13 strictly correlated electrons in a dome-shaped dot

In the continuous plane, 13 electrons have a density ρ ∝ (1 − r²/4) for r < 2. Pairs at distance d repel with w = 1/d. V is the least mean repulsion of any plan, a joint distribution of the 13 positions with density ρ.

Bounds on V and on integrals are rounded outwards (lower ones down, upper ones up), and percentages come from the printed numbers unless stated otherwise. The tangent's constant term is rounded down.

For a closed-form bound, project each position stereographically to a unit vector X in three dimensions, with r = 0.94 on the equator. Then 1/d = cc′/|X − X′| for c² = 1.88/(0.8836 + r²). By its tangent in |X − X′|² near 1.45², 1/|X − X′| is at least 0.7064 + 0.328 X·X′. The pair sums are squares of Σc and ΣcX less self-terms, and a mean square is at least the squared mean. With ∫ρc ≥ 12.83, ∫ρc² ≤ 13.29 and |∫ρcX| ≥ 0.67, this gives V ≥ ½[0.7064(12.83² − 13.29) + 0.328(0.67² − 13.29)] ≥ 51.3.

Upper bounds. The mean number N(r) within r is 1, 2, … at r = 0.396, 0.566, 0.701, 0.820, 0.929, 1.03, 1.13, 1.23, 1.33, 1.44, 1.56, 1.70. Cut ρ into 2600 thin annuli of equal weight, deal them into 200 equally likely configurations, optimize each one's angles and rotate it at random. Placing electrons at N(r) = t, 1 + t, 2 + t, … for 0 < t < 1 gives V ≤ 58.959, the zigzag t, 2 − t, 2 + t, 4 − t, 4 + t, … gives 58.840, and annealing the deal gives 58.801 (11 s).

Lower bounds. Suppose w ≥ g = u(r) + u(r′) + Σ_{l≤L} K_l(r, r′) cos lθ at all radii and mutual angles θ, where each kernel K_l is positive semidefinite. Summed over all pairs and self-pairs, its term is a sum of squared multipole moments, which average at least those of ρ (zero for l > 0). So V ≥ 12∫ρu + ½∬ρρK₀ − ½Σ∫ρK_l(r, r). A semidefinite program finds g in 20 radial splines, and interval arithmetic checks it everywhere, lowering it slightly where needed. Gaps to the best plan are relative to its repulsion:
L | unknowns | V ≥ | gap | time | g at r = r′ = 1.1
0 | 210 | 40.326 | 31% | 4 s | 0.455
1 | 420 | 51.681 | 12% | 5 s | 0.641 + 0.281 cos θ
2 | 630 | 55.938 | 4.9% | 6 s | 0.750 + 0.435 cos θ + 0.139 cos 2θ
3 | 840 | 57.711 | 1.9% | 5 s | 0.824 + 0.546 cos θ + 0.228 cos 2θ + 0.077 cos 3θ
4 | 1050 | 58.427 | 0.64% | 6 s | 0.873 + 0.623 cos θ + 0.288 cos 2θ + 0.126 cos 3θ + 0.041 cos 4θ
6 | 1470 | 58.746 | 0.094% | 8 s | 0.924 + 0.705 cos θ + 0.356 cos 2θ + 0.180 cos 3θ + 0.084 cos 4θ + 0.032 cos 5θ + 0.008 cos 6θ
8 | 1890 | 58.751 | 0.085% | 15 s | 0.927 + 0.711 cos θ + 0.362 cos 2θ + 0.185 cos 3θ + 0.087 cos 4θ + 0.035 cos 5θ + 0.010 cos 6θ + 0.001 cos 7θ
Terms of g under 0.0005 in size are left out.

So 58.751 ≤ V ≤ 58.801. What follows is uncertified. In the best plan, multipole fluctuations account for 3% of the unrounded gap (l = 0), 10% (l = 1), 6% (l = 2), 8% (l = 3), 4% (l = 4), 4% (l = 6) and 2% (l = 7). The rest is any other l, w − g on the plan's pairs, and discretization.

The bound's derivative approximates the Kantorovich potential v = δV/δρ; a trap −v would balance the repulsion. The last three columns are averages over the best plan, for an electron at r and for the count within r:
r | N(r) | ρ | v − v(1.9) | r² × outward force | distance to nearest neighbour | count's variance
0.18 | 0.21 | 2.1 | 6.43 | 0.03 | 0.72 | 0.2
0.31 | 0.62 | 2.0 | 6.26 | 0.15 | 0.72 | 0.2
0.55 | 1.89 | 1.9 | 5.71 | 0.87 | 0.72 | 0.4
0.73 | 3.23 | 1.8 | 5.12 | 1.96 | 0.74 | 0.4
0.88 | 4.55 | 1.7 | 4.53 | 3.29 | 0.74 | 0.8
1 | 5.69 | 1.6 | 3.99 | 4.70 | 0.78 | 0.6
1.1 | 6.68 | 1.4 | 3.50 | 6.08 | 0.77 | 0.4
1.3 | 8.66 | 1.2 | 2.51 | 8.24 | 0.84 | 0.9
1.4 | 9.62 | 1.1 | 2.03 | 9.22 | 0.88 | 1.0
1.6 | 11.32 | 0.74 | 1.14 | 10.67 | 0.91 | 0.4
1.8 | 12.53 | 0.39 | 0.358 | 11.64 | 1.0 | 0.2
1.9 | 12.88 | 0.20 | 0 | 12.10 | 1.0 | 0.1

How closely the rounded series for g follow w at r = r′ = 1.1:
θ | w | L = 1 | L = 2 | L = 4 | L = 8
15° | 3.482 | 0.912 | 1.291 | 1.834 | 2.110
30° | 1.756 | 0.884 | 1.196 | 1.536 | 1.639
45° | 1.188 | 0.840 | 1.058 | 1.183 | 1.188
60° | 0.909 | 0.782 | 0.898 | 0.894 | 0.901
75° | 0.747 | 0.714 | 0.742 | 0.716 | 0.743
90° | 0.643 | 0.641 | 0.611 | 0.626 | 0.642
105° | 0.573 | 0.568 | 0.517 | 0.572 | 0.571
120° | 0.525 | 0.501 | 0.463 | 0.523 | 0.524
150° | 0.471 | 0.398 | 0.443 | 0.457 | 0.470
180° | 0.455 | 0.360 | 0.454 | 0.453 | 0.454

Each program's dual is a relaxed pair distribution. In any plan 13 + 2⟨Σ_{i<j} cos lθ⟩ is a mean square, but these distributions need to keep it nonnegative only for l ≤ L:
l | L = 1 | L = 2 | L = 4 | L = 8 | plan
1 | 0.4 | 0.1 | 0.2 | 0.3 | 0.4
2 | −138 | 1.6 | 0.3 | 0.4 | 0.5
3 | 48 | −128 | 2.3 | 0.6 | 1.2
4 | 150 | 57 | 7 | 8 | 7
5 | −41 | 28 | −77 | 7 | 5
6 | −105 | 127 | 74 | 2.2 | 2.9